Raising a lower bound with dressed operators: 6 electrons in 6 orbitals of phenylacetylene with its C1–C2 bond stretched to 1.55 Å

Phenylacetylene (C₈H₆, SMILES C#Cc1ccccc1, with its heavy atoms numbered from the left), with its C1–C2 bond stretched from 1.20 to 1.55 Å. It lies in the yz plane. Bond lengths in Å: C3–C4, C3–C8 1.39; C4–C5 1.38. We keep 6 electrons in 6 delocalized RHF/6-31G orbitals, named by their main parts, and freeze the other 48. Filled in the mean field: 1 = πx(C4–C3–C8) + πx(C1–C2), 2 = πy(C1–C2), 3 = πx(C4–C3–C8) − πx(C1–C2). Empty: 4 = πx*(C3–C4–C5) − πx*(C1–C2), 5 = πy*(C1–C2), 6 = πx*(C3–C4–C5) + πx*(C1–C2).

Let a_p and b_p remove an up and a down electron from orbital p, and E_pq = a_p†a_q + b_p†b_q. Then H = Σ h_pq E_pq + ½ Σ (pq|rs) (E_pq E_rs − δ_qr E_ps) is defined by these rounded integrals, with h_pq = h_qp and (pq|rs) = (qp|rs) = (rs|pq). Any others are set to zero. That can drop small repulsion integrals. With that and the rounding, this H is only a model of the active space. Energies are in millihartree.
h11 = −1799, h22 = −1933, h33 = −1753, h44 = −1537, h55 = −1781, h66 = −1238, h13 = 183, h14 = −155, h16 = −10, h25 = 102, h34 = −10, h36 = −102, h46 = 332
(11|11) = 362, (11|22) = 258, (11|33) = 266, (11|44) = 276, (11|55) = 272, (11|66) = 324, (22|22) = 425, (22|33) = 337, (22|44) = 330, (22|55) = 444, (22|66) = 247, (33|33) = 329, (33|44) = 318, (33|55) = 353, (33|66) = 258, (44|44) = 343, (44|55) = 354, (44|66) = 298, (55|55) = 484, (55|66) = 263, (66|66) = 349
(12|12) = 5, (13|13) = 66, (14|14) = 42, (15|15) = 4, (16|16) = 52, (23|23) = 12, (24|24) = 9, (25|25) = 147, (26|26) = 4, (34|34) = 89, (35|35) = 10, (36|36) = 44, (45|45) = 13, (46|46) = 113, (56|56) = 6
(11|13) = 27, (11|14) = 32, (11|16) = 32, (11|25) = −61, (11|34) = −47, (11|36) = 45, (11|46) = −4, (22|13) = −81, (22|14) = 34, (22|16) = −12, (22|25) = −5, (22|34) = 27, (22|36) = 16, (22|46) = −108, (33|13) = −55, (33|14) = 15, (33|25) = 12, (33|34) = 33, (33|36) = 4, (33|46) = −77, (44|13) = −48, (44|14) = 15, (44|16) = −22, (44|25) = −9, (44|34) = 5, (44|36) = 2, (44|46) = −51, (55|13) = −86, (55|14) = 39, (55|16) = −12, (55|25) = −6, (55|34) = 29, (55|36) = 18, (55|46) = −120, (66|13) = 22, (66|14) = 8, (66|25) = −47, (66|34) = −48, (66|36) = 18, (66|46) = 32
(12|15) = −3, (12|23) = −7, (12|24) = 2, (12|26) = −2, (12|45) = −7, (12|56) = 5, (13|14) = −19, (13|16) = 23, (13|25) = −8, (13|34) = −25, (13|46) = 69, (14|25) = −49, (14|34) = −30, (14|36) = 39, (14|46) = −39, (15|24) = −6, (15|26) = 4, (15|35) = −5, (15|45) = 2, (15|56) = −2, (16|25) = 19, (16|34) = 24, (16|36) = 8, (16|46) = −2, (23|35) = 3, (23|45) = 11, (23|56) = −7, (24|26) = −6, (24|35) = 10, (25|34) = 88, (25|36) = −54, (25|46) = −3, (26|35) = −6, (26|56) = −2, (34|36) = −40, (34|46) = −34, (35|45) = 2, (36|46) = −22, (45|56) = −8

E₀ is the lowest energy of this finite-basis H for 6 electrons with total spin 0. ⟨H⟩ is linear in the moments γ_pq = ⟨E_pq⟩ and Γ(pq|rs) = ⟨E_pq E_rs⟩ − δ_qr γ_ps, the spin-free one- and two-electron reduced density matrices (RDMs). As H is real, we can take the state to be real, with γ_pq = γ_qp and Γ(pq|rs) = Γ(rs|pq) = Γ(qp|sr). Minimizing ⟨H⟩ over all values of the moments that meet a chosen set of necessary conditions is a semidefinite program, and gives a lower bound (the variational 2-RDM method, or bootstrap).

Our operators are the excitations E_pq, the triplet excitations M_pq = √6 b_p†a_q, the singlet pairs S_pq = b_q a_p + b_p a_q, the triplet pairs T_pq = √6 a_q a_p, the hole pairs S† and T†, and c_p = √2 a_p and c†. The square roots only clear fractions. Averaging a state over all directions of its spin leaves γ and Γ unchanged, so we always do so, for trial states too. Then γ and Γ determine the averages of our operators' products, through ⟨a_p†a_q⟩ = γ_pq/2, ⟨a_p†b_r†b_s a_q⟩ = [2Γ(pq|rs) + Γ(ps|rq)]/6 and ⟨a_p†a_r†a_s a_q⟩ = [Γ(pq|rs) − Γ(ps|rq)]/6, and the same with a and b exchanged.

The N-representability conditions that we impose are:
- Sum rules, two for the number of electrons and one for the total spin: Σ γ_pp = 6, Σ_r Γ(pq|rr) = 5γ_pq and Σ_r Γ(pr|rq) = −γ_pq.
- The square O†O has ⟨O†O⟩ ≥ 0 for every real combination O of the operators in a chosen basis, so that their moment matrix ⟨A†B⟩ is positive semidefinite. It has a block for each type of operator, and the constant 1 counts as type E. Complete blocks give the P (S, T), Q (S†, T†) and G (E, M) conditions.

For a cubic operator O, the three-body terms cancel in the anticommutator {O†, O} = O†O + OO†, which we take as its square. So ⟨{O†, O}⟩ ≥ 0 is one more condition on the same moments (Erdahl). Cubic operators in the basis get blocks of their own, with entries ⟨{A†, B}⟩. The blocks Ec and Ma hold the products E_pq c_r (spin 1/2) and M_pq a_r (spin 3/2), and if complete they give the T2 condition. Sc and Ta hold S_pq c_r (spin 1/2) and T_pq a_r (spin 3/2), and give T1. Not all are independent, as S_pq c_r + S_qr c_p + S_rp c_q = 0.

This H is small enough to diagonalize, so we do that first. To make a trial state, we take the main kets of the exact lowest state, and optimize and round their amplitudes. This trial state, which we don't normalize, gives an upper bound. In its kets, pq creates the singlet pair a_p†b_q† + a_q†b_p†, and pp creates a_p†b_p†.
ψ = 1000|11 22 33⟩ − 209|11 33 55⟩ − 144|11 22 44⟩ + 62|11 44 55⟩ + 51|13 22 46⟩ − 51|22 33 66⟩ + 50|11 22 46⟩ + 48|11 23 45⟩ − 47|11 25 34⟩ − 42|11 22 66⟩ − 41|13 22 44⟩ − 36|22 33 44⟩ − 35|11 22 34⟩ + 27|11 25 36⟩ − 25|11 46 55⟩ + 24|14 25 33⟩ + 23|13 44 55⟩ − 22|11 22 55⟩ − 21|11 23 56⟩ − 20|11 33 44⟩ − 20|12 33 45⟩ − 19|13 46 55⟩ + 16|16 22 34⟩ + 15|11 25 33⟩ + 15|11 55 66⟩ + 14|33 44 55⟩ + 13|22 44 66⟩ + 12|12 33 56⟩ + 12|33 55 66⟩ + 11|11 33 46⟩ − 10|13 22 55⟩ − 9|14 22 33⟩ + 8|11 22 36⟩ + 7|13 22 66⟩ − 7|16 22 33⟩ − 7|16 25 33⟩ − 6|44 55 66⟩ − 5|11 25 66⟩ − 5|11 33 66⟩ − 5|16 34 55⟩ − 5|22 33 55⟩ + 4|14 22 66⟩ − 4|14 25 66⟩ + 4|22 34 66⟩ + 3|11 34 55⟩ + 3|11 36 55⟩ + 3|14 23 56⟩ + 3|14 33 55⟩ − 3|14 55 66⟩ − 3|23 45 66⟩ − 3|25 36 44⟩ − 3|33 46 55⟩ + 2|25 34 66⟩
Its energy is U ≈ −6679.720, and its correlation energy, counted from its first ket, is 104. The orbitals hold 1.97, 1.87, 1.90, 0.10, 0.13 and 0.03 electrons. By the gap we mean U minus the lower bound, and by a gain or loss a rise or fall of the lower bound. We also use E₀ to judge our progress and decide when to stop.

We start with every linear and quadratic operator in the basis. The bound is then −6686.26.

The solver's cost grows with the size of the moment matrix, so here we add dressed operators: fixed combinations of up to 8 terms, each of which takes only one row. To find candidates, we take the matrix that each cubic block would have if it were complete, as 1 − θ times its value at the minimizer plus θ times its value in ψ. We search it for small submatrices with a negative eigenvalue, and round the lowest eigenvectors of the most promising. There are three ways to use each: imposing only its own square, adding it to the basis as one operator, so that it can mix with the others in its block, and adding each of its terms separately. Each way includes the one before. At each step we try each candidate as one operator, and keep the one that gains most. Afterwards we compare the three ways for the winner and a random sample of the others. Choices are made before rounding, and ties or very near ties are broken arbitrarily. Gains, losses and computed bounds follow from the rounded gaps, so a very small gain or loss shows as zero. Moments, matrix entries, weights and other diagnostics are each rounded from unrounded values, so they can disagree in the last digits, or show as zero when small. Numbers are computed in floating point unless they are called proved. Proved bounds are rounded outwards, and the windows between them come from the printed numbers, as do percentages. By the minimizer we mean the optimal moments, taken near their analytic centre if they aren't unique.

The dual solution is a certificate: it writes ⟨H⟩ as the bound plus nonnegative terms, such as weighted squares. A term's slack is its value in ψ, so the slacks add up to the gap and show where the bound, or ψ, falls short. In a tight certificate, an operator's square can therefore have a large weight only if the operator nearly annihilates ψ. A certificate's split into squares isn't unique, so squares that we quote in different places can come from different splits. If a square averages to −v at the minimizer, forcing it up to zero should raise the bound by about kv²/2, where k is its stiffness. A new operator often gains more than that, since it allows other squares too. One extra solve gives the stiffness of every square: 1/k = gᵀ(∇²Φ)⁻¹g, where g is the gradient of that average with respect to the independent moments, and Φ = −μ Σ log det is the interior-point solver's barrier, summed over the blocks and scalar inequalities, at the central path's point with μ = gap/200.

Step 1. The gap is 6.54. We try 20 candidates, and show 6.
Slack in each block or other part of the certificate, leaving out any that rounds to zero: E 4.9, M 0.5, S 0.3, S† 0.4, T 0.3, T† 0.1.
Terms with most slack, taking at most one from each block: the square of E25 + 0.65 E34 − 0.46 E36 − 1.12 + … with weight 153 has 2.1.
The minimizer has Γ(24|42) = −0.108 (−0.088 in ψ; coefficient 9 in ⟨H⟩, counting every term with this moment) and γ55 = 0.142 (0.128 in ψ). For A = S24c5, B = S26c5 and C = S25c4,
⟨{A†, A}⟩ = 4 − 2γ22 − 2γ44 − 2γ55 + 2Γ(22|44) + Γ(22|55) + 2Γ(24|42) + Γ(44|55) = −0.010
⟨{A†, B}⟩ = −2γ46 + 2Γ(22|46) + 2Γ(24|62) + Γ(46|55) = 0.019, ⟨{B†, B}⟩ = 4 − 2γ22 − 2γ55 − 2γ66 + Γ(22|55) + 2Γ(22|66) + 2Γ(26|62) + Γ(55|66) = 0.02
⟨{A†, C}⟩ = −2 + γ22 + γ44 + γ55 − Γ(22|44) − Γ(22|55) − Γ(24|42) − Γ(25|52) + Γ(45|54) = 0.00, ⟨{B†, C}⟩ = γ46 − Γ(22|46) − Γ(24|62) + Γ(45|56) = −0.02, ⟨{C†, C}⟩ = 4 − 2γ22 − 2γ44 − 2γ55 + Γ(22|44) + 2Γ(22|55) + 2Γ(25|52) + Γ(44|55) = 0.12
So O = A − 0.5B − 0.1C has ⟨{O†, O}⟩ = −0.025, against 0.0024 in ψ.
θ | O | ⟨{O†, O}⟩ | in ψ | k | kv²/2 | gain from its square | as one operator | as separate terms
0 | M54a5 − 0.5 M32a5 − 0.5 M42a5 + 0.4 M11a4 + 0.4 M55a6 + 0.2 M23a5 | −0.059 | 0.011 | 92 | 0.16 | 0.14 | 0.14 | 0.33
0 | S24c5 − 0.9 S25c4 − 0.5 S26c5 + 0.4 S25c6 + 0.4 S55c3 − 0.3 S23c5 − 0.2 S55c1 | −0.092 | 0.0076 | 35 | 0.15 | 0.32 | 0.32 | 0.49
0 | S24c5 − 0.5 S26c5 − 0.1 S25c4 | −0.025 | 0.0024 | 170 | 0.05 | 0.09 | 0.09 | 0.10
0.7 | S24c5 − 0.8 S25c4 − 0.5 S26c5 + 0.4 S25c6 + 0.4 S55c3 − 0.2 S55c1 − 0.03 S55c4 | −0.079 | 0.0051 | 47 | 0.15 | 0.42 | 0.42 | 0.63
0.7 | S24c5 − 0.5 S26c5 − 0.1 S23c5 | −0.024 | 0.0008 | 220 | 0.06 | 0.11 | 0.11 | 0.11
0.7 | T24a5 + 0.2 T23a5 + 0.2 T25a6 − 0.2 T34a6 | −0.010 | 0.0007 | 1200 | 0.06 | 0.09 | 0.09 | 0.13
We keep S24c5 − 0.8 S25c4 − 0.5 S26c5 + 0.4 S25c6 + 0.4 S55c3 − 0.2 S55c1 − 0.03 S55c4. Since S26c5 takes an electron from the nearly empty orbital 6, and its adjoint puts an electron into the nearly full πy(C1–C2), both nearly annihilate ψ, and its square averages to only 0.032 there.

Step 2. The gap is 6.12. We try 17 candidates, and show 4.
The minimizer has Γ(22|44) = 0.165 (0.146 in ψ) and Γ(44|55) = 0.064 (0.051 in ψ). For A = M42a5 and B = M22a3,
⟨{A†, A}⟩ = 3γ44 − 2Γ(22|44) + Γ(22|55) − Γ(24|42) − Γ(25|52) − 2Γ(44|55) − Γ(45|54) = −0.011
⟨{A†, B}⟩ = −Γ(23|54) − 2Γ(24|53) = 0.038, ⟨{B†, B}⟩ = 3γ22 − 3Γ(22|22) − Γ(22|33) − 2Γ(23|32) = 0.07
So O = A − 0.4B has ⟨{O†, O}⟩ = −0.030, against 0.0072 in ψ.
θ | O | ⟨{O†, O}⟩ | in ψ | k | kv²/2 | gain from its square | as one operator | as separate terms
0.7 | E35c2 − 0.5 E15c2 − 0.1 E54c5 − 0.05 E55c4 + 0.03 E53c2 − 0.01 E51c2 | −0.018 | 0.0032 | 820 | 0.13 | 0.17 | 0.17 | 0.22
0 | M42a5 − 0.4 M22a3 | −0.030 | 0.0072 | 390 | 0.18 | 0.23 | 0.23 | 0.23
0.7 | M42a5 − 0.5 M22a3 − 0.4 M62a5 − 0.2 M21a2 + 0.2 M32a5 | −0.053 | 0.0018 | 220 | 0.31 | 0.45 | 0.45 | 0.53
0.7 | S35c2 − 0.5 S15c2 + 0.1 S33c4 | −0.024 | 0.0016 | 510 | 0.15 | 0.22 | 0.22 | 0.26
We keep M42a5 − 0.5 M22a3 − 0.4 M62a5 − 0.2 M21a2 + 0.2 M32a5. Since M32a5 puts an electron into the nearly full orbital 3, and its adjoint puts an electron into the nearly full πy(C1–C2), both nearly annihilate ψ, and its square averages to only 0.0094 there.

Step 3. The gap is 5.67. We try 19 candidates, and show 6.
The minimizer has γ55 = 0.135 (0.128 in ψ) and γ44 = 0.110 (0.100 in ψ). For A = T15a6 and B = T34a5,
⟨{A†, A}⟩ = 6 − 3γ11 − 3γ55 − 3γ66 + Γ(11|55) + Γ(11|66) − Γ(15|51) − Γ(16|61) + Γ(55|66) − Γ(56|65) = 0.038
⟨{A†, B}⟩ = −Γ(13|64) + Γ(14|63) = 0.0558, ⟨{B†, B}⟩ = 6 − 3γ33 − 3γ44 − 3γ55 + Γ(33|44) + Γ(33|55) − Γ(34|43) − Γ(35|53) + Γ(44|55) − Γ(45|54) = 0.065
So O = A − 0.8B has ⟨{O†, O}⟩ = −0.010, against 0.0045 in ψ.
θ | O | ⟨{O†, O}⟩ | in ψ | k | kv²/2 | gain from its square | as one operator | as separate terms
0.7 | E35c2 − 0.51 E15c2 + 0.04 E45c5 + 0.03 E53c2 − 0.03 E54c5 + 0.02 E35c5 − 0.02 E51c2 − 0.012 E15c5 | −0.010 | 0.0031 | 760 | 0.04 | 0.05 | 0.05 | 0.06
0 | S35c4 − 0.7 S15c4 + 0.6 S15c6 + 0.4 S12c4 − 0.4 S35c6 − 0.3 S15c3 + 0.2 S23c4 − 0.2 S45c3 | −0.058 | 0.027 | 84 | 0.14 | 0.13 | 0.13 | 0.21
0 | T15a6 − 0.6 T34a5 − 0.4 T23a4 + 0.3 T13a5 + 0.1 T12a4 + 0.1 T35a6 | −0.017 | 0.014 | 320 | 0.05 | 0.04 | 0.04 | 0.10
0 | T15a6 + 0.4 T35a6 − 0.04 T12a3 | −0.0087 | 0.021 | 410 | 0.02 | 0.02 | 0.02 | 0.02
0.7 | T23a4 − 0.7 T12a6 − 0.2 T23a6 + 0.15 T12a4 − 0.1 T24a6 − 0.1 T35a6 + 0.02 T12a3 | −0.014 | 0.0034 | 720 | 0.07 | 0.07 | 0.07 | 0.11
0 | T15a6 − 0.8 T34a5 | −0.010 | 0.0045 | 1100 | 0.06 | 0.06 | 0.06 | 0.06
We keep S35c4 − 0.7 S15c4 + 0.6 S15c6 + 0.4 S12c4 − 0.4 S35c6 − 0.3 S15c3 + 0.2 S23c4 − 0.2 S45c3.

Step 4. The gap is 5.54. We try 17 candidates, and show 5.
The minimizer has γ55 = 0.135 (0.128 in ψ) and γ44 = 0.110 (0.100 in ψ). For A = T15a6 and B = T34a5,
⟨{A†, A}⟩ = 6 − 3γ11 − 3γ55 − 3γ66 + Γ(11|55) + Γ(11|66) − Γ(15|51) − Γ(16|61) + Γ(55|66) − Γ(56|65) = 0.037
⟨{A†, B}⟩ = −Γ(13|64) + Γ(14|63) = 0.0554, ⟨{B†, B}⟩ = 6 − 3γ33 − 3γ44 − 3γ55 + Γ(33|44) + Γ(33|55) − Γ(34|43) − Γ(35|53) + Γ(44|55) − Γ(45|54) = 0.067
So O = A − 0.8B has ⟨{O†, O}⟩ = −0.0088, against 0.0045 in ψ.
θ | O | ⟨{O†, O}⟩ | in ψ | k | kv²/2 | gain from its square | as one operator | as separate terms
0 | E26c1 + 0.4 E26c3 | −0.017 | 0.015 | 510 | 0.07 | 0.07 | 0.07 | 0.07
0.7 | M22a3 + 0.9 M53a5 + 0.8 M52a4 + 0.5 M21a2 − 0.4 M52a6 − 0.3 M51a5 + 0.2 M63a6 + 0.06 M52a3 | −0.048 | 0.0067 | 140 | 0.16 | 0.13 | 0.13 | 0.25
0.7 | S35c2 − 0.5 S15c2 + 0.1 S45c2 | −0.0086 | 0.00092 | 350 | 0.01 | 0.02 | 0.03 | 0.05
0 | T15a6 − 0.8 T34a5 | −0.0088 | 0.0045 | 960 | 0.04 | 0.05 | 0.05 | 0.05
0 | T23a4 + 0.4 T12a4 − 0.04 T45a6 | −0.011 | 0.021 | 400 | 0.02 | 0.03 | 0.03 | 0.03
We keep M22a3 + 0.9 M53a5 + 0.8 M52a4 + 0.5 M21a2 − 0.4 M52a6 − 0.3 M51a5 + 0.2 M63a6 + 0.06 M52a3.

Step 5. The gap is 5.41. We try 19 candidates, and show 5.
The minimizer has Γ(35|53) = −0.129 (−0.116 in ψ; coefficient 10 in ⟨H⟩) and Γ(15|53) = 0.003 (−0.005 in ψ; coefficient −10 in ⟨H⟩). For A = E35c2, B = E15c2 and C = E53c2,
⟨{A†, A}⟩ = 2γ33 − Γ(22|33) + Γ(22|55) + 2Γ(35|53) = 0.0054
⟨{A†, B}⟩ = 2γ13 − Γ(13|22) + 2Γ(15|53) = 0.0196, ⟨{B†, B}⟩ = 2γ11 − Γ(11|22) + 2Γ(15|51) + Γ(22|55) = 0.037
⟨{A†, C}⟩ = 2Γ(35|35) = −0.07, ⟨{B†, C}⟩ = 2Γ(15|35) = 0.05, ⟨{C†, C}⟩ = 2γ55 + Γ(22|33) − Γ(22|55) + 2Γ(35|53) = 3.53
So O = A − 0.5B + 0.03C has ⟨{O†, O}⟩ = −0.0075, against 0.0040 in ψ.
θ | O | ⟨{O†, O}⟩ | in ψ | k | kv²/2 | gain from its square | as one operator | as separate terms
0 | E35c2 − 0.5 E15c2 + 0.03 E53c2 | −0.0075 | 0.0040 | 540 | 0.02 | 0.02 | 0.02 | 0.02
0 | E35c2 − 0.4 E15c2 − 0.3 E32c5 − 0.2 E45c5 + 0.03 E53c2 − 0.02 E51c2 | −0.012 | 0.0051 | 360 | 0.03 | 0.04 | 0.04 | 0.04
0.7 | E35c2 − 0.5 E15c2 + 0.04 E12c2 − 0.04 E65c5 + 0.03 E53c2 − 0.03 E54c5 + 0.02 E35c5 − 0.01 E51c2 | −0.011 | 0.0028 | 560 | 0.03 | 0.05 | 0.05 | 0.05
0.7 | M42a5 − 0.4 M62a5 + 0.3 M12a5 − 0.3 M32a5 − 0.3 M53a5 + 0.2 M51a5 − 0.1 M52a4 | −0.017 | 0.0024 | 620 | 0.09 | 0.10 | 0.12 | 0.16
0 | T13a6 − 0.4 T12a5 | −0.0060 | 0.0017 | 1300 | 0.02 | 0.04 | 0.04 | 0.04
We keep M42a5 − 0.4 M62a5 + 0.3 M12a5 − 0.3 M32a5 − 0.3 M53a5 + 0.2 M51a5 − 0.1 M52a4.

Step 6. The gap is 5.29. We try 18 candidates, and show 5.
The minimizer has γ55 = 0.134 (0.128 in ψ) and Γ(13|55) = 0.012 (0.024 in ψ; coefficient −172 in ⟨H⟩). For A = S55c1, B = S55c3, C = S22c1 and D = S22c3,
⟨{A†, A}⟩ = 8 − 4γ11 − 8γ55 + 4Γ(11|55) + 4Γ(55|55) = 0.358
⟨{A†, B}⟩ = −4γ13 + 4Γ(13|55) = −0.109, ⟨{B†, B}⟩ = 8 − 4γ33 − 8γ55 + 4Γ(33|55) + 4Γ(55|55) = 0.58
⟨{A†, C}⟩ = 4Γ(25|25) = −1.589, ⟨{B†, C}⟩ = 0, ⟨{C†, C}⟩ = 8 − 4γ11 − 8γ22 + 4Γ(11|22) + 4Γ(22|22) = 7.28
⟨{A†, D}⟩ = 0, ⟨{B†, D}⟩ = 4Γ(25|25) = −1.59, ⟨{C†, D}⟩ = −4γ13 + 4Γ(13|22) = 0.11, ⟨{D†, D}⟩ = 8 − 8γ22 − 4γ33 + 4Γ(22|22) + 4Γ(22|33) = 7.05
So O = A + 0.4B + 0.2C + 0.1D has ⟨{O†, O}⟩ = −0.033, against 0.072 in ψ.
θ | O | ⟨{O†, O}⟩ | in ψ | k | kv²/2 | gain from its square | as one operator | as separate terms
0 | E35c2 − 0.5 E15c2 + 0.03 E53c2 | −0.0059 | 0.0040 | 560 | 0.01 | 0.01 | 0.01 | 0.01
0.7 | E35c2 − 0.5 E15c2 + 0.07 E12c5 + 0.04 E12c2 + 0.03 E53c2 − 0.03 E54c5 + 0.02 E35c5 − 0.01 E51c2 | −0.0093 | 0.0028 | 560 | 0.02 | 0.03 | 0.03 | 0.03
0 | S55c1 + 0.4 S55c3 + 0.2 S22c1 + 0.1 S22c3 | −0.033 | 0.072 | 59 | 0.03 | 0.01 | 0.01 | 0.04
0.7 | S13c6 + 0.8 S33c6 − 0.6 S11c6 + 0.6 S35c2 − 0.4 S34c1 − 0.3 S12c5 − 0.2 S23c5 + 0.05 S44c6 | −0.042 | 0.0057 | 170 | 0.15 | 0.14 | 0.14 | 0.16
0.7 | S16c3 + 0.6 S11c6 − 0.6 S13c6 − 0.6 S35c2 − 0.5 S33c6 + 0.2 S12c5 | −0.033 | 0.0074 | 170 | 0.09 | 0.08 | 0.08 | 0.10
We keep S13c6 + 0.8 S33c6 − 0.6 S11c6 + 0.6 S35c2 − 0.4 S34c1 − 0.3 S12c5 − 0.2 S23c5 + 0.05 S44c6. To see why S33c6 and S44c6 go together, note that (S33c6)†|11 22 44⟩ = (S44c6)†|11 22 33⟩. These kets have amplitudes −144 and 1000 in ψ, so they cancel in the adjoint of S33c6 + 0.14 S44c6. Its square averages to 0.057 in ψ, against 0.22 for S33c6 alone.

Step 7. The gap is 5.15. We try 17 candidates, and show 5.
The minimizer has Γ(15|53) = 0.005 (−0.005 in ψ; coefficient −10 in ⟨H⟩) and Γ(35|53) = −0.124 (−0.116 in ψ; coefficient 10 in ⟨H⟩). For A = E35c2, B = E15c2, C = E12c5 and D = E53c2,
⟨{A†, A}⟩ = 2γ33 − Γ(22|33) + Γ(22|55) + 2Γ(35|53) = 0.0127
⟨{A†, B}⟩ = 2γ13 − Γ(13|22) + 2Γ(15|53) = 0.0228, ⟨{B†, B}⟩ = 2γ11 − Γ(11|22) + 2Γ(15|51) + Γ(22|55) = 0.033
⟨{A†, C}⟩ = −γ13 − Γ(12|23) − Γ(15|53) = 0.006, ⟨{B†, C}⟩ = −γ11 − Γ(12|21) − Γ(15|51) + Γ(25|52) = 0.029, ⟨{C†, C}⟩ = 2γ11 − Γ(11|55) + 2Γ(12|21) + Γ(22|55) = 0.062
⟨{A†, D}⟩ = 2Γ(35|35) = −0.08, ⟨{B†, D}⟩ = 2Γ(15|35) = 0.03, ⟨{C†, D}⟩ = −Γ(15|35) = −0.02, ⟨{D†, D}⟩ = 2γ55 + Γ(22|33) − Γ(22|55) + 2Γ(35|53) = 3.53
So O = A − 0.8B + 0.3C + 0.03D has ⟨{O†, O}⟩ = −0.011, against 0.010 in ψ.
θ | O | ⟨{O†, O}⟩ | in ψ | k | kv²/2 | gain from its square | as one operator | as separate terms
0 | E35c2 − 0.7 E15c2 + 0.2 E12c5 + 0.1 E25c3 − 0.1 E32c2 − 0.1 E54c5 | −0.011 | 0.0074 | 330 | 0.02 | 0.02 | 0.02 | 0.03
0 | E35c2 − 0.8 E15c2 + 0.3 E12c5 + 0.03 E53c2 | −0.011 | 0.010 | 220 | 0.01 | 0.01 | 0.01 | 0.01
0.7 | M11a4 + 0.9 M33a4 + 0.8 M31a6 + 0.8 M54a5 + 0.3 M55a6 + 0.16 M13a6 + 0.05 M41a3 | −0.030 | 0.0083 | 110 | 0.05 | 0.06 | 0.07 | 0.16
0 | M22a5 + 0.7 M64a5 − 0.4 M44a5 − 0.4 M45a6 | −0.014 | 0.017 | 260 | 0.03 | 0.03 | 0.03 | 0.04
0 | T23a4 + 0.9 T23a6 − 0.3 T34a5 − 0.2 T13a5 − 0.2 T35a6 − 0.1 T45a6 | −0.016 | 0.086 | 150 | 0.02 | 0.02 | 0.02 | 0.02
We keep M11a4 + 0.9 M33a4 + 0.8 M31a6 + 0.8 M54a5 + 0.3 M55a6 + 0.16 M13a6 + 0.05 M41a3.

Step 8. The gap is 5.08. We try 17 candidates, and show 6.
The minimizer has γ55 = 0.134 (0.128 in ψ) and Γ(55|55) = 0.086 (0.092 in ψ). For A = S55c1, B = S55c3, C = S22c1 and D = S22c3,
⟨{A†, A}⟩ = 8 − 4γ11 − 8γ55 + 4Γ(11|55) + 4Γ(55|55) = 0.354
⟨{A†, B}⟩ = −4γ13 + 4Γ(13|55) = −0.099, ⟨{B†, B}⟩ = 8 − 4γ33 − 8γ55 + 4Γ(33|55) + 4Γ(55|55) = 0.57
⟨{A†, C}⟩ = 4Γ(25|25) = −1.573, ⟨{B†, C}⟩ = 0, ⟨{C†, C}⟩ = 8 − 4γ11 − 8γ22 + 4Γ(11|22) + 4Γ(22|22) = 7.27
⟨{A†, D}⟩ = 0, ⟨{B†, D}⟩ = 4Γ(25|25) = −1.57, ⟨{C†, D}⟩ = −4γ13 + 4Γ(13|22) = 0.10, ⟨{D†, D}⟩ = 8 − 8γ22 − 4γ33 + 4Γ(22|22) + 4Γ(22|33) = 7.06
So O = A + 0.4B + 0.2C + 0.1D has ⟨{O†, O}⟩ = −0.023, against 0.072 in ψ.
θ | O | ⟨{O†, O}⟩ | in ψ | k | kv²/2 | gain from its square | as one operator | as separate terms
0 | S55c1 + 0.4 S55c3 + 0.2 S22c1 + 0.1 S22c3 | −0.023 | 0.072 | 62 | 0.02 | 0.01 | 0.02 | 0.06
0.7 | S33c4 − 0.7 S13c4 − 0.6 S33c6 + 0.4 S23c5 + 0.3 S34c1 − 0.2 S15c2 + 0.02 S33c1 | −0.033 | 0.0041 | 140 | 0.08 | 0.08 | 0.09 | 0.20
0 | S55c2 − 0.4 S16c5 − 0.1 S44c2 | −0.010 | 0.0029 | 500 | 0.03 | 0.04 | 0.04 | 0.04
0 | T15a6 + 0.9 T14a5 − 0.2 T24a6 − 0.1 T12a3 + 0.1 T12a4 + 0.1 T13a5 | −0.015 | 0.085 | 130 | 0.01 | 0.02 | 0.02 | 0.02
0.7 | T13a6 − 0.6 T14a6 + 0.4 T13a4 − 0.3 T23a5 − 0.2 T12a5 + 0.2 T25a6 | −0.0071 | 0.00053 | 670 | 0.02 | 0.02 | 0.02 | 0.03
0.7 | T13a6 + 0.4 T13a4 − 0.4 T14a6 | −0.0041 | 0.00066 | 880 | 0.01 | 0.01 | 0.01 | 0.01
We keep S33c4 − 0.7 S13c4 − 0.6 S33c6 + 0.4 S23c5 + 0.3 S34c1 − 0.2 S15c2 + 0.02 S33c1.

Step 9. The gap is 4.99. We try 17 candidates, and show 5.
The minimizer has γ44 = 0.107 (0.100 in ψ) and γ66 = 0.0326 (0.0306 in ψ). For A = T13a6, B = T14a6, C = T12a5 and D = T25a6,
⟨{A†, A}⟩ = 6 − 3γ11 − 3γ33 − 3γ66 + Γ(11|33) + Γ(11|66) − Γ(13|31) − Γ(16|61) + Γ(33|66) − Γ(36|63) = −0.001
⟨{A†, B}⟩ = −3γ34 + Γ(11|34) − Γ(13|41) + Γ(34|66) − Γ(36|64) = 0.0048, ⟨{B†, B}⟩ = 6 − 3γ11 − 3γ44 − 3γ66 + Γ(11|44) + Γ(11|66) − Γ(14|41) − Γ(16|61) + Γ(44|66) − Γ(46|64) = 0.003
⟨{A†, C}⟩ = Γ(23|56) − Γ(26|53) = 0.004, ⟨{B†, C}⟩ = Γ(24|56) − Γ(26|54) = −0.005, ⟨{C†, C}⟩ = 6 − 3γ11 − 3γ22 − 3γ55 + Γ(11|22) + Γ(11|55) − Γ(12|21) − Γ(15|51) + Γ(22|55) − Γ(25|52) = 0.020
⟨{A†, D}⟩ = Γ(12|35) − Γ(15|32) = 0.002, ⟨{B†, D}⟩ = Γ(12|45) − Γ(15|42) = 0.009, ⟨{C†, D}⟩ = −3γ16 − Γ(12|26) − Γ(15|56) + Γ(16|22) + Γ(16|55) = 0.003, ⟨{D†, D}⟩ = 6 − 3γ22 − 3γ55 − 3γ66 + Γ(22|55) + Γ(22|66) − Γ(25|52) − Γ(26|62) + Γ(55|66) − Γ(56|65) = 0.016
So O = A − B − 0.4C + 0.4D has ⟨{O†, O}⟩ = −0.016, against 0.0028 in ψ.
θ | O | ⟨{O†, O}⟩ | in ψ | k | kv²/2 | gain from its square | as one operator | as separate terms
0.7 | M11a3 + 0.5 M31a3 − 0.2 M11a4 − 0.1 M31a4 + 0.1 M61a6 − 0.04 M61a4 − 0.02 M41a3 + 0.01 M14a6 | −0.010 | 0.0012 | 1400 | 0.07 | 0.10 | 0.17 | 0.25
0 | S22c5 + 0.9 S36c2 + 0.4 S14c2 + 0.07 S46c5 − 0.04 S66c5 | −0.021 | 0.025 | 140 | 0.03 | 0.03 | 0.04 | 0.06
0.7 | S12c6 + 0.5 S12c4 + 0.5 S23c6 + 0.2 S23c4 | −0.015 | 0.0037 | 460 | 0.05 | 0.05 | 0.05 | 0.06
0 | T24a5 + 0.9 T23a5 − 0.5 T13a4 − 0.4 T34a6 − 0.3 T12a5 | −0.017 | 0.0051 | 240 | 0.03 | 0.04 | 0.04 | 0.04
0 | T13a6 − T14a6 − 0.4 T12a5 + 0.4 T25a6 | −0.016 | 0.0028 | 240 | 0.03 | 0.03 | 0.03 | 0.03
We keep M11a3 + 0.5 M31a3 − 0.2 M11a4 − 0.1 M31a4 + 0.1 M61a6 − 0.04 M61a4 − 0.02 M41a3 + 0.01 M14a6.

Step 10. The gap is 4.82. We try 16 candidates, and show 5.
Terms with most slack: the square of E25 + 0.93 E34 − 0.65 E36 − 1.58 + … with weight 100 has 1.8.
The minimizer has Γ(22|22) = 1.822 (1.835 in ψ) and Γ(22|46) = −0.070 (−0.058 in ψ; coefficient −216 in ⟨H⟩). For A = S22c6, B = S22c4, C = S55c6 and D = S55c4,
⟨{A†, A}⟩ = 8 − 8γ22 − 4γ66 + 4Γ(22|22) + 4Γ(22|66) = 0.358
⟨{A†, B}⟩ = −4γ46 + 4Γ(22|46) = −0.112, ⟨{B†, B}⟩ = 8 − 8γ22 − 4γ44 + 4Γ(22|22) + 4Γ(22|44) = 0.55
⟨{A†, C}⟩ = 4Γ(25|25) = −1.571, ⟨{B†, C}⟩ = 0, ⟨{C†, C}⟩ = 8 − 8γ55 − 4γ66 + 4Γ(55|55) + 4Γ(55|66) = 7.26
⟨{A†, D}⟩ = 0, ⟨{B†, D}⟩ = 4Γ(25|25) = −1.57, ⟨{C†, D}⟩ = −4γ46 + 4Γ(46|55) = 0.11, ⟨{D†, D}⟩ = 8 − 4γ44 − 8γ55 + 4Γ(44|55) + 4Γ(55|55) = 7.07
So O = A + 0.5B + 0.2C + 0.1D has ⟨{O†, O}⟩ = −0.036, against 0.074 in ψ.
θ | O | ⟨{O†, O}⟩ | in ψ | k | kv²/2 | gain from its square | as one operator | as separate terms
0.7 | E42c5 − 0.53 E62c5 + 0.15 E52c4 + 0.15 E54c2 + 0.06 E45c5 − 0.014 E26c5 − 0.01 E35c5 − 0.005 E24c5 | −0.0041 | 0.0014 | 660 | 0.01 | 0.01 | 0.01 | 0.02
0 | S22c6 + 0.5 S22c4 + 0.2 S55c6 + 0.1 S55c4 | −0.036 | 0.074 | 53 | 0.03 | 0.02 | 0.03 | 0.06
0 | S22c6 + 0.4 S22c4 + 0.2 S25c3 + 0.2 S55c6 + 0.1 S55c4 | −0.039 | 0.064 | 65 | 0.05 | 0.03 | 0.03 | 0.08
0.7 | S35c2 − 0.5 S33c6 − 0.43 S13c4 + 0.3 S14c3 + 0.2 S25c1 + 0.15 S11c4 − 0.04 S44c6 − 0.02 S66c4 | −0.017 | 0.0051 | 340 | 0.05 | 0.06 | 0.07 | 0.23
0 | T14a6 − 0.6 T25a6 | −0.0074 | 0.0026 | 650 | 0.02 | 0.02 | 0.02 | 0.02
We keep S35c2 − 0.5 S33c6 − 0.43 S13c4 + 0.3 S14c3 + 0.2 S25c1 + 0.15 S11c4 − 0.04 S44c6 − 0.02 S66c4.

Step 11. The gap is 4.75. We try 15 candidates, and show 5.
Slack by part: E 2.57, M 0.36, S 0.70, S† 0.64, T 0.06, T† 0.05, Ma 0.10, Sc 0.27.
θ | O | ⟨{O†, O}⟩ | in ψ | k | kv²/2 | gain from its square | as one operator | as separate terms
0 | M52a6 + 0.5 M52a4 − 0.2 M25a6 − 0.2 M43a6 + 0.1 M24a5 | −0.026 | 0.062 | 110 | 0.04 | 0.01 | 0.02 | 0.05
0.7 | S16c4 − 0.8 S46c1 − 0.3 S26c5 + 0.3 S56c2 − 0.25 S66c3 + 0.07 S33c1 + 0.03 S11c3 | −0.023 | 0.0075 | 430 | 0.11 | 0.13 | 0.14 | 0.22
0 | T23a5 − 0.4 T13a4 − 0.4 T34a6 | −0.011 | 0.0043 | 420 | 0.03 | 0.03 | 0.03 | 0.04
0.7 | T14a6 + 0.6 T23a5 + 0.4 T12a5 − 0.4 T25a6 | −0.013 | 0.0018 | 340 | 0.03 | 0.03 | 0.03 | 0.04
0 | T14a6 + 0.4 T12a5 − 0.4 T25a6 | −0.011 | 0.0043 | 420 | 0.03 | 0.03 | 0.03 | 0.04
We keep S16c4 − 0.8 S46c1 − 0.3 S26c5 + 0.3 S56c2 − 0.25 S66c3 + 0.07 S33c1 + 0.03 S11c3. Note that S46c1|11 22 46⟩ = S33c1|11 22 33⟩. These kets have amplitudes 50 and 1000 in ψ, so they cancel in S46c1 − 0.05 S33c1. Its square averages to 0.039 in ψ, against 0.059 for S46c1 alone.

Step 12. The gap is 4.61. We try 15 candidates, and show 5.
θ | O | ⟨{O†, O}⟩ | in ψ | k | kv²/2 | gain from its square | as one operator | as separate terms
0 | M52a6 + 0.5 M52a4 − 0.3 M43a6 − 0.2 M25a6 + 0.1 M24a5 | −0.027 | 0.061 | 110 | 0.04 | 0.01 | 0.02 | 0.05
0.7 | M42a5 − 0.4 M62a5 − 0.2 M53a5 + 0.1 M54a5 − 0.09 M22a4 + 0.08 M51a5 − 0.03 M22a6 | −0.0030 | 0.00073 | 2000 | 0.01 | 0.01 | 0.02 | 0.09
0 | S22c6 + 0.5 S22c4 + 0.2 S55c6 + 0.1 S55c4 | −0.033 | 0.074 | 54 | 0.03 | 0.01 | 0.02 | 0.08
0.7 | S34c5 − 0.6 S14c5 − 0.6 S36c5 − 0.47 S44c2 + 0.46 S46c2 − 0.1 S66c2 − 0.04 S44c5 + 0.04 S46c5 | −0.012 | 0.0029 | 330 | 0.02 | 0.03 | 0.06 | 0.09
0 | T12a6 − T23a4 + 0.4 T35a6 + 0.3 T24a6 | −0.018 | 0.016 | 230 | 0.04 | 0.04 | 0.04 | 0.06
We keep S34c5 − 0.6 S14c5 − 0.6 S36c5 − 0.47 S44c2 + 0.46 S46c2 − 0.1 S66c2 − 0.04 S44c5 + 0.04 S46c5.

Step 13. The gap is 4.55. We try 16 candidates, and show 5.
θ | O | ⟨{O†, O}⟩ | in ψ | k | kv²/2 | gain from its square | as one operator | as separate terms
0 | E52c5 − 0.9 E55c2 + 0.6 E25c5 + 0.5 E66c2 + 0.24 E34c5 + 0.2 E22c2 − 0.1 E14c5 − 0.1 E36c5 | −0.022 | 0.083 | 95 | 0.02 | 0.03 | 0.03 | 0.03
0.7 | M42a5 − 0.4 M62a5 − 0.2 M53a5 + 0.1 M12a5 + 0.07 M51a5 + 0.03 M44a6 | −0.0026 | 0.00068 | 2000 | 0.01 | 0.02 | 0.02 | 0.07
0 | S55c1 + 0.4 S55c3 + 0.2 S22c1 + 0.1 S22c3 | −0.033 | 0.072 | 57 | 0.03 | 0.02 | 0.04 | 0.09
0.7 | T23a5 + 0.6 T12a5 + 0.4 T24a5 − 0.3 T34a6 + 0.2 T13a4 | −0.0094 | 0.0011 | 470 | 0.02 | 0.03 | 0.03 | 0.03
0 | T23a4 − 0.9 T12a6 − 0.4 T24a6 − 0.4 T35a6 | −0.018 | 0.020 | 190 | 0.03 | 0.04 | 0.04 | 0.06
We keep S55c1 + 0.4 S55c3 + 0.2 S22c1 + 0.1 S22c3. Note that S55c3|11 33 55⟩ = S22c3|11 22 33⟩. These kets have amplitudes −209 and 1000 in ψ, so they cancel in S55c3 + 0.21 S22c3. Its square averages to 0.21 in ψ, against 0.56 for S55c3 alone.

Step 14. The gap is 4.51. We try 17 candidates, and show 5.
θ | O | ⟨{O†, O}⟩ | in ψ | k | kv²/2 | gain from its square | as one operator | as separate terms
0 | E42c5 − E62c5 + 0.6 E35c2 + 0.5 E65c2 + 0.2 E12c2 − 0.2 E32c5 + 0.1 E56c5 + 0.03 E24c5 | −0.020 | 0.025 | 80 | 0.02 | 0.02 | 0.02 | 0.02
0 | M22a5 + 0.8 M64a5 + 0.8 M65a6 − 0.3 M44a5 − 0.2 M13a5 − 0.1 M62a3 − 0.02 M41a2 | −0.019 | 0.071 | 110 | 0.02 | 0.02 | 0.02 | 0.04
0.7 | M42a5 − 0.4 M62a5 − 0.2 M53a5 − 0.1 M22a4 + 0.1 M32a5 + 0.1 M54a5 + 0.08 M51a5 | −0.0028 | 0.00058 | 1900 | 0.01 | 0.01 | 0.02 | 0.08
0 | S26c1 − 0.9 S16c2 − 0.7 S26c3 + 0.3 S24c3 − 0.2 S13c5 + 0.1 S24c1 − 0.1 S56c4 | −0.028 | 0.061 | 67 | 0.03 | 0.03 | 0.05 | 0.06
0.7 | S16c4 + 0.4 S36c4 + 0.3 S13c4 − 0.3 S33c4 + 0.24 S33c6 − 0.23 S44c1 − 0.13 S23c5 + 0.02 S44c6 | −0.0048 | 0.00092 | 2100 | 0.02 | 0.03 | 0.05 | 0.17
We keep S16c4 + 0.4 S36c4 + 0.3 S13c4 − 0.3 S33c4 + 0.24 S33c6 − 0.23 S44c1 − 0.13 S23c5 + 0.02 S44c6.

Step 15. The gap is 4.46. We try 18 candidates, and show 5.
θ | O | ⟨{O†, O}⟩ | in ψ | k | kv²/2 | gain from its square | as one operator | as separate terms
0 | E62c5 − 0.9 E42c5 − 0.8 E35c2 − 0.6 E65c2 + 0.3 E12c5 + 0.3 E32c5 − 0.2 E12c2 | −0.020 | 0.036 | 45 | 0.01 | 0.01 | 0.01 | 0.01
0 | M64a5 + 0.9 M22a5 + 0.7 M65a6 − 0.2 M13a5 − 0.1 M62a3 | −0.013 | 0.10 | 90 | 0.01 | 0.01 | 0.01 | 0.01
0.7 | S44c3 − 0.5 S46c3 − 0.44 S44c1 − 0.4 S24c5 + 0.4 S45c2 + 0.3 S34c6 + 0.02 S11c3 | −0.016 | 0.0045 | 240 | 0.03 | 0.05 | 0.09 | 0.14
0 | S44c3 + 0.7 S46c1 + 0.3 S34c6 + 0.2 S45c2 | −0.011 | 0.0064 | 360 | 0.02 | 0.03 | 0.08 | 0.11
0 | T12a6 − T23a4 + 0.4 T35a6 + 0.3 T24a6 | −0.011 | 0.016 | 250 | 0.02 | 0.02 | 0.02 | 0.03
We keep S44c3 − 0.5 S46c3 − 0.44 S44c1 − 0.4 S24c5 + 0.4 S45c2 + 0.3 S34c6 + 0.02 S11c3.

Step 16. The gap is 4.37. We try 16 candidates, and show 5.
θ | O | ⟨{O†, O}⟩ | in ψ | k | kv²/2 | gain from its square | as one operator | as separate terms
0 | M22a5 + 0.9 M65a6 − 0.4 M33a5 − 0.4 M44a5 − 0.3 M32a4 | −0.017 | 0.016 | 170 | 0.02 | 0.03 | 0.03 | 0.03
0 | S26c1 − 0.7 S16c2 − 0.7 S26c3 + 0.5 S24c3 − 0.2 S13c5 − 0.2 S26c4 + 0.2 S56c3 − 0.1 S56c4 | −0.030 | 0.054 | 87 | 0.04 | 0.03 | 0.06 | 0.10
0 | S26c3 − 0.7 S26c1 + 0.5 S16c2 + 0.13 S56c4 | −0.012 | 0.066 | 140 | 0.01 | 0.00 | 0.04 | 0.05
0 | T15a6 − T34a5 + 0.4 T12a4 + 0.3 T13a5 | −0.011 | 0.016 | 250 | 0.02 | 0.02 | 0.02 | 0.02
0.7 | T24a5 + 0.8 T23a5 + 0.5 T25a6 + 0.3 T12a5 | −0.0078 | 0.00022 | 920 | 0.03 | 0.03 | 0.03 | 0.03
We keep S26c1 − 0.7 S16c2 − 0.7 S26c3 + 0.5 S24c3 − 0.2 S13c5 − 0.2 S26c4 + 0.2 S56c3 − 0.1 S56c4.

Step 17. The gap is 4.31. We try 17 candidates, and show 6.
θ | O | ⟨{O†, O}⟩ | in ψ | k | kv²/2 | gain from its square | as one operator | as separate terms
0 | E35c2 − 0.5 E15c2 − 0.4 E62c5 + 0.3 E42c5 + 0.3 E65c2 + 0.2 E45c2 − 0.04 E42c2 + 0.02 E53c2 | −0.0031 | 0.011 | 200 | <0.01 | 0.00 | 0.00 | 0.01
0 | M22a5 − 0.6 M44a5 − 0.5 M42a4 − 0.5 M45a6 + 0.4 M64a5 − 0.2 M43a5 + 0.1 M41a5 − 0.04 M34a5 | −0.013 | 0.016 | 150 | 0.01 | 0.02 | 0.02 | 0.03
0.7 | M22a4 + 0.6 M23a5 − 0.5 M22a6 − 0.3 M21a5 − 0.036 M24a5 − 0.014 M25a6 | −0.0078 | 0.0026 | 760 | 0.02 | 0.03 | 0.04 | 0.09
0 | S15c6 + 0.9 S35c4 − 0.8 S45c3 − 0.7 S15c4 − 0.4 S35c6 − 0.3 S24c3 − 0.3 S44c2 − 0.1 S24c6 | −0.020 | 0.018 | 130 | 0.03 | 0.04 | 0.07 | 0.10
0.7 | S46c1 + 0.8 S44c1 − 0.8 S66c1 + 0.48 S46c3 + 0.4 S44c3 − 0.3 S66c3 − 0.25 S36c1 + 0.04 S33c1 | −0.020 | 0.0050 | 76 | 0.02 | 0.02 | 0.04 | 0.11
0 | T15a6 − 0.9 T34a5 + 0.5 T23a6 + 0.2 T23a4 − 0.05 T45a6 | −0.0068 | 0.015 | 550 | 0.01 | 0.02 | 0.02 | 0.02
We keep S15c6 + 0.9 S35c4 − 0.8 S45c3 − 0.7 S15c4 − 0.4 S35c6 − 0.3 S24c3 − 0.3 S44c2 − 0.1 S24c6.

Step 18. The gap is 4.24. We try 14 candidates, and show 5.
θ | O | ⟨{O†, O}⟩ | in ψ | k | kv²/2 | gain from its square | as one operator | as separate terms
0 | M22a4 + M42a5 + 0.7 M23a5 − 0.6 M22a3 − 0.5 M22a6 − 0.5 M62a5 − 0.4 M21a5 − 0.3 M21a2 | −0.020 | 0.016 | 72 | 0.01 | 0.02 | 0.06 | 0.08
0 | M22a4 + 0.7 M23a5 + 0.7 M42a5 − 0.5 M22a3 − 0.5 M22a6 − 0.3 M21a5 − 0.2 M21a2 | −0.012 | 0.013 | 130 | 0.01 | 0.01 | 0.04 | 0.07
0 | S25c3 − 0.5 S22c4 − 0.5 S44c3 − 0.5 S46c1 − 0.4 S25c1 + 0.2 S22c6 − 0.1 S55c1 − 0.04 S22c3 | −0.0061 | 0.010 | 250 | <0.01 | 0.01 | 0.04 | 0.13
0 | T23a4 − 0.9 T12a6 − 0.6 T14a5 − 0.1 T24a6 + 0.05 T12a3 | −0.010 | 0.016 | 420 | 0.02 | 0.02 | 0.02 | 0.02
0 | T23a4 − 0.9 T12a6 − 0.4 T14a5 + 0.04 T12a3 | −0.0060 | 0.0093 | 630 | 0.01 | 0.01 | 0.01 | 0.01
We keep M22a4 + M42a5 + 0.7 M23a5 − 0.6 M22a3 − 0.5 M22a6 − 0.5 M62a5 − 0.4 M21a5 − 0.3 M21a2.

With 18 dressed operators, the bound is −6683.90 and the gap is 4.18. We stop here to keep the program small. The operators' squares alone would leave a gap of 4.69, and their separate terms (90 operators) would leave 3.60.
For comparison, a greedy search with up to 18 plain operators, which also adds many operators at once and prunes them, picks these, with the gap after each: M21a5, M22a4, M23a5, M24a5, M54a5 and M55a6 → 6.06; M22a6 → 5.96; M32a5 → 5.85; M12a5 → 5.67; M11a6, M13a4, M13a6, M31a4, M31a6 and M33a6 → 5.30; M64a6 → 4.91; M11a4 → 4.78; M41a3 → 4.70.

Completing every cubic block would leave a gap of 1.627.

The sum-of-squares certificate for the conditions that we chose, rounded to rational numbers and verified in exact arithmetic, proves E₀ ≥ −6683.90. These are some of its main squares:
weight | operator | slack
109 | E25 + 0.88 E34 − 0.54 E36 − 1.57 + … | 1.68
79 | E55 + 0.97 E22 − 0.73 E13 − 3.24 + … | 0.13
46 | S23† − 0.63 S12† + 0.2 S45† − 0.11 S56† + … | 0.38
41 | S11† + 0.44 S16† + 0.41 S33† + 0.18 S36† + … | 0.12
33 | S22† + 0.22 S55† + 0.08 S33† + 0.08 S25† + … | 0.25
19 | S55 + 0.22 S22 − 0.11 S25 − 0.08 S46 + … | 0.15
The sum E22 + E55 counts the electrons in πy(C1–C2) and πy*(C1–C2) together, and that number fluctuates much less than its parts: its variance is 0.0048 in ψ, against 0.20 for E55 alone.

With the trial state, we have proved −6683.90 ≤ E₀ ≤ −6679.71, a window of 4.19, or 4.0% of ψ's correlation energy. Our earlier diagonalization gave E₀ ≈ −6679.85, so the lower bound is off by 4.05 and the upper by 0.14.